A lower bound from overlapping impurity models for an acyclic C₁₁H₁₃ radical in the Hubbard model

The molecule is C₁₁H₁₃, with the SMILES [CH2]C(=CC=C)C(C=C)=CC=C. Its 11 carbons, numbered in that order, have one π orbital each, and the 10 bonds are 1–2–3–4–5, 6–7–8, 9–10–11, 2–6 and 6–9. The Hamiltonian is H = −t Σ hᵢⱼ + U Σ nᵢ↑nᵢ↓, where hᵢⱼ = Σσ (c†ᵢσ cⱼσ + h.c.) hops along a bond. Here t = 1 and U = 3, so energies are in units of t.

We bound E₀, the lowest energy of this finite lattice model with 11 π electrons, by writing H as small impurity models plus free electrons.

Bounds are rounded outwards (lower ones down, upper ones up, after a tiny safety margin that can shift even round values). Gaps and their percentages come from the printed numbers.

The Hückel levels are ±2.163, ±1.594, ±1.275, ±1, ±0.394 and 0, so 11 free electrons leave an open shell, with one in the orbital at 0. The best determinant found gives −5.900 and a Lanczos vector of spin 1/2 over 213,444 determinants gives E₀ ≤ −6.953. The difference, 1.053, serves as the correlation energy.

Let P be the spin-summed density matrix of free electrons at a temperature τ. For τ = 0.7, the best of seven tried for single atoms, the chemical potential is 0.00 and the occupations, each rounded from its full value, are 1.91, 1.81, 1.72, 1.61, 1.27, 1.00, 0.73, 0.39, 0.28, 0.19 and 0.09. In P, atom i is tied to just one other orbital, its bath fᵢ ∝ Σ Pᵢⱼcⱼ over j ≠ i. Since 3n↑n↓ = 1.5(n − 1)² + 1.5(n − 1), we take from H, for each atom, the two-orbital piece 1.5(nᵢ − 1)² − vΣσ(c†ᵢσfᵢσ + h.c.), with fᵢ normalized. What remains has no interaction, and the lowest energies of all the parts add up to a lower bound, although the fᵢ overlap. A piece's lowest energy is 0.75 − √(0.5625 + 4v²). Below, fᵢ is row i of 100P, rounded and without its smallest entries; v is tuned; and the slack is the piece's mean in the trial state less its bound.

atom | fᵢ ∝ | v | energy ≥ | slack
1 | 51c₂ − 6c₄ − 5c₇ − 5c₉ | 0.33 | −0.2491 | 0.098
2 | 51c₁ + 45c₃ + 41c₆ − 6c₅ − 5c₈ − 4c₁₀ | 0.78 | −0.9810 | 0.116
3 | 49c₄ + 45c₂ − 4c₇ − 4c₉ | 0.47 | −0.4526 | 0.158
4 | 55c₅ + 49c₃ − 6c₁ − 4c₆ | 0.73 | −0.8914 | 0.082
5 | 55c₄ − 6c₂ | 0.37 | −0.3037 | 0.085
6 | 46c₉ + 45c₇ + 41c₂ − 6c₁₁ − 4c₄ | 0.58 | −0.6314 | 0.141
7 | 56c₈ + 45c₆ − 5c₁ − 5c₁₀ − 4c₃ | 0.66 | −0.7682 | 0.078
8 | 56c₇ − 6c₉ − 5c₂ | 0.39 | −0.3321 | 0.048
9 | 49c₁₀ + 46c₆ − 6c₈ − 5c₁ − 4c₃ | 0.5 | −0.5001 | 0.125
10 | 55c₁₁ + 49c₉ − 5c₇ − 4c₂ | 0.68 | −0.8031 | 0.083
11 | 55c₁₀ − 6c₆ | 0.4 | −0.3466 | 0.058

The 11 pieces add up to at least −6.2593. H's one-body matrix less theirs has eigenvalues e = ±0.659, ±0.257, ±0.076, ±0.003, ±0.001 and 0, and the remainder is Σ e(n − 1) over those orbitals. With 11 electrons Σ e(n − 1) is at least −1.992, so E₀ ≥ −1.992 − 6.2593 = −8.2513. The 11 pieces' slacks add up to 1.072, which is 83% of the 1.2983 between this and the upper bound.

With P unrounded, τ sets how far the baths reach. A piece can also be a bond with its baths (orthogonalized to it and each other), any one-body terms and tuned shares of U. Each bound is found and verified in about 0.2 s for atoms and 0.8 s for bonds, and gaps are shares of the correlation energy.

τ | neighbours' share of Σ Pᵢⱼ², i ≠ j | E₀ ≥ from 11 atoms | gap | E₀ ≥ from 10 bonds | gap
0.1 | 89% | −9.019 | 196% | −7.524 | 54%
0.2 | 92% | −8.742 | 170% | −7.495 | 51%
0.3 | 95% | −8.496 | 147% | −7.469 | 49%
0.5 | 97% | −8.291 | 127% | −7.376 | 40%
0.7 | 99% | −8.261 | 124% | −7.310 | 34%
1 | 99.5% | −8.300 | 128% | −7.292 | 32%
2 | >99.9% | −8.418 | 139% | −7.378 | 40%

At τ = 1, the 11 connected triples with their baths (up to six orbitals, 25 s) give E₀ ≥ −7.126, a gap of 16%. Without baths, the bounds and gaps are −12.853 (560%) for atoms, −10.411 (328%) for bonds, −8.249 (123%) for triples and −7.446 (47%) for connected sets of four. At best, −7.126 ≤ E₀ ≤ −6.953. At other U, the best of those temperatures give:

U | best determinant | E₀ ≤ | τ | E₀ ≥ from atoms | gap | τ | E₀ ≥ from bonds | gap
0.5 | −11.522 | −11.578 | 0.1 | −11.806 | 407% | 0.1 | −11.633 | 98%
1 | −10.204 | −10.424 | 0.2 | −10.938 | 234% | 0.1 | −10.557 | 60%
2 | −7.738 | −8.470 | 0.5 | −9.482 | 138% | 0.7 | −8.734 | 36%
4 | −4.665 | −5.800 | 1 | −7.237 | 127% | 1 | −6.167 | 32%
8 | −2.457 | −3.322 | 2 | −4.566 | 144% | 2 | −3.607 | 33%